Is the ground state in a magnetic field rotationally symmetric?

(a) A particle in the plane has H = −∇² − BL + B²r²/4 + v, with L its angular momentum, B = 10 and v = r² + 1/r. Let E(m) be its lowest energy with L = m. Without a field the ground state has m = 0. Prove or refute that it still has.
(b) As in (a), with v = r² + 4/r.

Bounds are rounded outwards (lower ones down, upper ones up). Differences and percentages come from the rounded numbers as printed.

(a) For ψ = rᵐe^(imθ)f(r) with m ≥ 0, f is a radial function in 2m + 2 dimensions with V = v + B²r²/4 − mB, and E(−m) = E(m) + 2mB.

For m = 3, V = 26r² − 30 + 1/r. The state f = e^(−a²r²/2) has ⟨rⁿ⁺²⟩/⟨rⁿ⟩ = (n + 8)/(2a²) and ⟨r⟩ = 35√π/(32a), and kinetic energy 4a². So ⟨H⟩ = 4a² + 104/a² − 30 + 5√π·a/16, which has a minimum near a = 2.24, and a = 7/3 gives E(3) ≤ 196/9 + 936/49 − 30 + 35√π/48 < 12.18.

For m = 0, V = 26r² + 1/r. For real W(r), integrating ‖ψ′ + Wψ‖² by parts gives H = A†A + U, with A = d/dr + W and U = V + div W − W², where div W = W′ + W/r (it is enough to treat ψ that vanish near r = 0). As A†A ≥ 0, E(0) ≥ inf U, and a number lies under U if the difference can be written with no negative term. With W = ar, U = (26 − a²)r² + 2a + 1/r, and inf U is largest near a = 4.59. For W = 9r/2,
  div W = 9 and W² = 81r²/4
  U = 23r²/4 + 9 + 1/r
  r(U − 309/25) = 23r³/4 − 84r/25 + 1 = (r − 2/5)²(23r/4 + 17/20) + (15/4)(r − 12/25)² ≥ 0
so E(0) ≥ 309/25 = 12.36.

So the claim is false. Uncertified, the levels for m = 0 to 5 are 13.888, 12.365, 12.084, 12.037, 12.081 and 12.171. The proved E(0) − E(3) ≥ 12.36 − 12.18 = 0.18 is 9.7% of the numerical difference.

(b) For m = 5, V = 26r² − 50 + 4/r. The state f = e^(−a²r²/2) has ⟨rⁿ⁺²⟩/⟨rⁿ⟩ = (n + 12)/(2a²) and ⟨r⟩ = 693√π/(512a), and kinetic energy 6a². So ⟨H⟩ = 6a² + 156/a² − 50 + 63√π·a/64, which has a minimum near a = 2.22, and a = 7/3 gives E(5) ≤ 98/3 + 1404/49 − 50 + 147√π/64 < 15.40.

For m = 0, V = 26r² + 4/r. With W = ar, U = (26 − a²)r² + 2a + 4/r, and inf U is largest near a = 3.55. For W = 4r,
  div W = 8 and W² = 16r²
  U = 10r² + 8 + 4/r
  r(U − 18) = 10r³ − 10r + 4 = (r − 3/5)²(10r + 11) + (r − 1/5)² ≥ 0
so E(0) ≥ 18.

So the claim is false. Uncertified, the levels for m = 0 to 5 are 22.427, 17.928, 16.428, 15.709, 15.316 and 15.094. The proved E(0) − E(5) ≥ 18 − 15.4 = 2.6 is 35% of the numerical difference.